The hyperfine ground state of a vacancy with 18 nuclei

A spin 1, S₁, has H = Σ A S₁·I (model values, MHz) with 3 × ¹⁴N (I = 1, A = 40), 6 × ¹⁴N (I = 1, A = 30), 3 × ¹¹B (I = 3/2, A = 20), 3 × ¹⁴N (I = 1, A = 2) and 3 × ¹⁴N (I = 1, A = −1). Bound the lowest energy E₀.

Bounds are rounded outwards (lower ones down, upper ones up), term by term in the sums for δ. Errors come from the printed bounds.

E₀ is at least the sum of the minima of H's parts, and for spins a ≤ b a dot product lies between −a(b+1) and ab. Nucleus by nucleus, E₀ ≥ −3×40×1×(1 + 1) − 6×30×1×(1 + 1) − 3×20×1×(3/2 + 1) − 3×2×1×(1 + 1) − 3×1×1×1 = −765.

Call the groups' total spins S₂ to S₆. A star of bonds has no sign problem, so by Perron–Frobenius the ground state has each at its largest size, K = 3×1 = 3 for S₂, 6×1 = 6 for S₃, 3×3/2 = 9/2 for S₄, 3×1 = 3 for S₅ and 3×1 = 3 for S₆. Lieb–Mattis gives its total spin, S = |3 + 6 + 9/2 + 3 − 3 − 1| = 25/2. The collinear state gives E₀ ≤ −1×(40×3 + 30×6 + 20×9/2 + 2×3 + 1×3) = −399, and group by group E₀ ≥ −40×1×(3 + 1) − 30×1×(6 + 1) − 20×1×(9/2 + 1) − 2×1×(3 + 1) − 1×1×3 = −491.

Slice the couplings into nested layers, each with one coupling to a sum of spins S(…):
  10 S₁·S₂ ≥ −10×1×(3 + 1) = −40
  10 S₁·S(2,3) ≥ −10×1×(9 + 1) = −100
  18 S₁·S(2,3,4) ≥ −18×1×(27/2 + 1) = −261
  2 S₁·S(2,3,4,5) ≥ −2×1×(33/2 + 1) = −35
  −S₁·S₆ ≥ −1×1×3 = −3
So E₀ ≥ −439.

The negative couplings give at least −3, and the positive ones can be treated better. Split S₁ into 2 spins 1/2, and minimize each alone. For spin 1/2 and A > 0 the ground state has every group up and the central spin down, mixed with single flip-flops. Its energy is −ΣAK/2 − δ, where the secular equation reads δ = Σ A²K/(2ΣAK + 2δ − A). Here 2ΣAK = 792 and A²K = 40²×3 = 4800, 30²×6 = 5400, 20²×9/2 = 1800, 2²×3 = 12. The right side falls with δ, so upper and lower bounds alternate, starting from half the largest A:
  δ ≤ 20 gives δ ≥ 4800/792 + 5400/802 + 1800/812 + 12/830 ≥ 6.06 + 6.73 + 2.21 + 0.01 = 15.01
  δ ≥ 15.01 gives δ ≤ 4800/782.02 + 5400/792.02 + 1800/802.02 + 12/820.02 ≤ 6.14 + 6.82 + 2.25 + 0.02 = 15.23
  δ ≤ 15.23 gives δ ≥ 4800/782.46 + 5400/792.46 + 1800/802.46 + 12/820.46 ≥ 6.134 + 6.814 + 2.243 + 0.014 = 15.205
  δ ≥ 15.205 gives δ ≤ 4800/782.41 + 5400/792.41 + 1800/802.41 + 12/820.41 ≤ 6.135 + 6.815 + 2.244 + 0.015 = 15.209
So E₀ ≥ −3 − 2×(792/4 + 15.209) = −429.418.

From above, couple spins of sizes a and b to c (a ⊗ b → c), step by step. In a coupled state Sᵢ acts as gᵢS(X) (projection theorem), with g = 1 at first. Joining X to Y adds the energy G times the product S(X)·S(Y), where G = Σ A gᵢgⱼ over the bonds between them:
  Align S(2,3,4) to 27/2: g = 2/9 for spin 3, 1/3 for spin 9/2 and 4/9 for spin 6.
  S₁ with S(2,3,4), 1 ⊗ 27/2 → 25/2: product (168.75 − 2 − 195.75)/2 = −14.5, G = 40×(2/9) + 30×(4/9) + 20×(1/3) = 260/9, energy −3770/9; g scales by (2 − 14.5)/168.75 = −2/27 and 29/27.
  S(1,2,3,4) with S₅, 25/2 ⊗ 3 → 31/2: product (255.75 − 168.75 − 12)/2 = 37.5, G = 2×(−2/27) = −4/27, energy −50/9; g scales by (168.75 + 37.5)/255.75 = 25/31 and 6/31.
  S(1…5) with S₆, 31/2 ⊗ 3 → 25/2: product (168.75 − 255.75 − 12)/2 = −49.5, G = −1×(−50/837) = 50/837, energy −275/93.
So E₀ ≤ −3770/9 − 50/9 − 275/93 < −427.40, with S = 25/2.

Diagonalizing 1017 states certifies −429.29 ≤ E₀ ≤ −429.28 MHz. Measured from the upper end, and relative to the 30.28 that it gains below the collinear state, the errors are 1109% for nuclei, 204% for groups, 32% for layers, 0.46% for δ and 6.2% for the coupled state. At total Sᶻ = 25/2, ⟨Sᶻ⟩ ≈ −0.909 for S₁, 2.921 for S₂, 5.869 for S₃, 4.418 for S₄, 2.975 for S₅ and −2.774 for S₆.